Bounds on HeH₄⁴⁺ (twisted bow tie, R = 2 bohr) carried over from other molecules

Two electrons move in the continuum around fixed nuclei: the equilateral triangles He–H(1)–H(2) and He–H(3)–H(4), of side R, point in opposite directions from He, in perpendicular planes, where R = 2. In atomic units Ĥ = h₁ + h₂ + 1/r₁₂, with h = −∇²/2 − 2/r_He − 1/r_H(1) − 1/r_H(2) − 1/r_H(3) − 1/r_H(4). Energies omit the nuclear repulsion, 2·1/2 + 4·2/2 + 4·1/3.742 ≈ 6.069. The point group is D2d, with He at (0, 0, 0) and H(1) at (0.71, −0.71, 1.73) and the others placed by symmetry. How well do certified results for other charges and sizes bound the energy E of its lowest singlet and triplet, with no new integral?

Bounds are rounded outwards (lower ones down, upper ones up), with L/κ and its weighted sum rounded down and the cost of missing charge up. Percentages come from the printed numbers.

Let another molecule have the certified lower bound L, and fit on some of these centres when enlarged κ times. Scaling gives κT − ΣZ/r + 1/r₁₂ ≥ L/κ with its charges Z, where T is the kinetic energy. Averaging over equivalent placings shares those charges out. From a library of solved molecules of comparable charge and size, a linear program picks some, with weights w that use no more repulsion than Ĥ has (Σw ≤ 1), and leave a share t = 1 − Σwκ ≥ 0 of T. If charges totalling z are missing once w is rounded down, they and tT are bounded like a hydrogenic atom, which costs z²/t for singlets and 5z²/(8t) for triplets. Then E is at least Σ wL/κ less that cost. Each row names a molecule, its charges and the centres that it is put on, and κ is the first two centres' distance here over that in the molecule (rounded up if irrational).

singlets of diatomics | L | κ | Z at He | Z at H(1) | L/κ | w
Li₂⁴⁺ (3, 3) on He, H(1) | −11.539 | 2/2 = 1 | 3 | 0.75 | −11.539 | 0.544
Li₂⁴⁺ (3, 3) on He, H(1) | −10.670 | 2/3 = 2/3 | 3 | 0.75 | −16.005 | 0.122
Be₂⁶⁺ (4, 4) on H(1), H(3) | −18.805 | 3.741657/2.5 ≈ 1.49667 | 0 | 2 | −12.565 | 0.25
weighted sum |  | 1199401/1200000 | 1.998 | 0.9995 | −11.3711 | 0.916

With z = 0.002 + 4·0.0005 and t = 599/1200000, E ≥ −11.3711 − 0.0321 = −11.4032.

singlets of up to three centres | L | κ | Z at He | Z at H(1) | L/κ | w
He₃⁴⁺ (2, 2, 2) on He, H(1), H(2) | −8.049 | 2/2 = 1 | 2 | 1 | −8.049 | 1
weighted sum |  | 1 | 2 | 1 | −8.0490 | 1

No charge is missing, so E ≥ −8.0490.

singlets of up to five centres | L | κ | Z at He | Z at H(1) | L/κ | w
H₅³⁺ (1, 1, 1, 1, 1) on He, H(1), H(2), H(3), H(4) | −3.290 | 2/3 = 2/3 | 1 | 1 | −4.935 | 0.5
LiH₄⁵⁺ (3, 1, 1, 1, 1) on He, H(1), H(2), H(3), H(4) | −12.627 | 2/1.5 = 4/3 | 3 | 1 | −9.471 | 0.5
weighted sum |  | 1 | 2 | 1 | −7.2030 | 1

No charge is missing, so E ≥ −7.2030. From above, the library's best singlet trial function for this shape, that of LiH₄⁵⁺ (3, 1, 1, 1, 1) on He, H(1), H(2), H(3), H(4), with κ = 4/3, has T ≤ 7.281, 1/r₁₂ ≤ 1.565 and Σ1/r ≥ 5.364 at He and 1.343 at H(1)/H(2)/H(3)/H(4), so E ≤ 7.281/(4/3)² + (1.565 − 2·5.364 − 4·1.343)/(4/3) ≤ −6.805.

triplets of diatomics | L | κ | Z at He | Z at H(1) | L/κ | w
Li₂⁴⁺ (3, 3) on He, H(1) | −11.508 | 2/2 = 1 | 3 | 0.75 | −11.508 | 0.294
BeLi⁵⁺ (4, 3) on He, H(1) | −15.518 | 2/2 = 1 | 4 | 0.75 | −15.518 | 0.279
Be₂⁶⁺ (4, 4) on H(1), H(3) | −18.805 | 3.741657/2.5 ≈ 1.49667 | 0 | 2 | −12.565 | 0.284
weighted sum |  | 0.99805428 | 1.998 | 0.99775 | −11.2814 | 0.857

With z = 0.002 + 4·0.00225 and t = 0.00194572, E ≥ −11.2814 − 0.0389 = −11.3203.

triplets of up to three centres | L | κ | Z at He | Z at H(1) | L/κ | w
He₃⁴⁺ (2, 2, 2) on He, H(1), H(2) | −7.643 | 2/2 = 1 | 2 | 1 | −7.643 | 1
weighted sum |  | 1 | 2 | 1 | −7.6430 | 1

No charge is missing, so E ≥ −7.6430.

triplets of up to five centres | L | κ | Z at He | Z at H(1) | L/κ | w
H₅³⁺ (1, 1, 1, 1, 1) on He, H(1), H(2), H(3), H(4) | −3.214 | 2/3 = 2/3 | 1 | 1 | −4.821 | 0.5
LiH₄⁵⁺ (3, 1, 1, 1, 1) on He, H(1), H(2), H(3), H(4) | −10.449 | 2/1.5 = 4/3 | 3 | 1 | −7.837 | 0.5
weighted sum |  | 1 | 2 | 1 | −6.3290 | 1

No charge is missing, so E ≥ −6.3290. From above, the library's best triplet trial function for this shape, that of LiH₄⁵⁺ (3, 1, 1, 1, 1) on He, H(1), H(2), H(3), H(4), with κ = 4/3, has T ≤ 5.824, 1/r₁₂ ≤ 0.715 and Σ1/r ≥ 3.741 at He and 1.440 at H(1)/H(2)/H(3)/H(4), so E ≤ 5.824/(4/3)² + (0.715 − 2·3.741 − 4·1.440)/(4/3) ≤ −6.119.

Solving this system directly shows the losses. In brackets is each bound's distance from the direct upper bound, relative to the ionization energy (the ion's ground energy, from a separate trial function, less this level's upper bound: −4.008 + 6.931 = 2.923 for ¹A₁, −4.008 + 6.180 = 2.172 for ³B₂):

spin | direct enclosure | direct, without electron repulsion | carried lower bounds | carried upper bound
singlet | [−6.9319810, −6.9319449] | −8.022 (37%) | −11.4032 (153%), −8.0490 (38%), −7.2030 (9.3%) | −6.805 (4.3%)
triplet | [−6.1803378, −6.1802647] | −6.708 (24%) | −11.3203 (237%), −7.6430 (67%), −6.3290 (6.8%) | −6.119 (2.8%)

The carried bounds alone put the triplet at least 0.4760 above the singlet.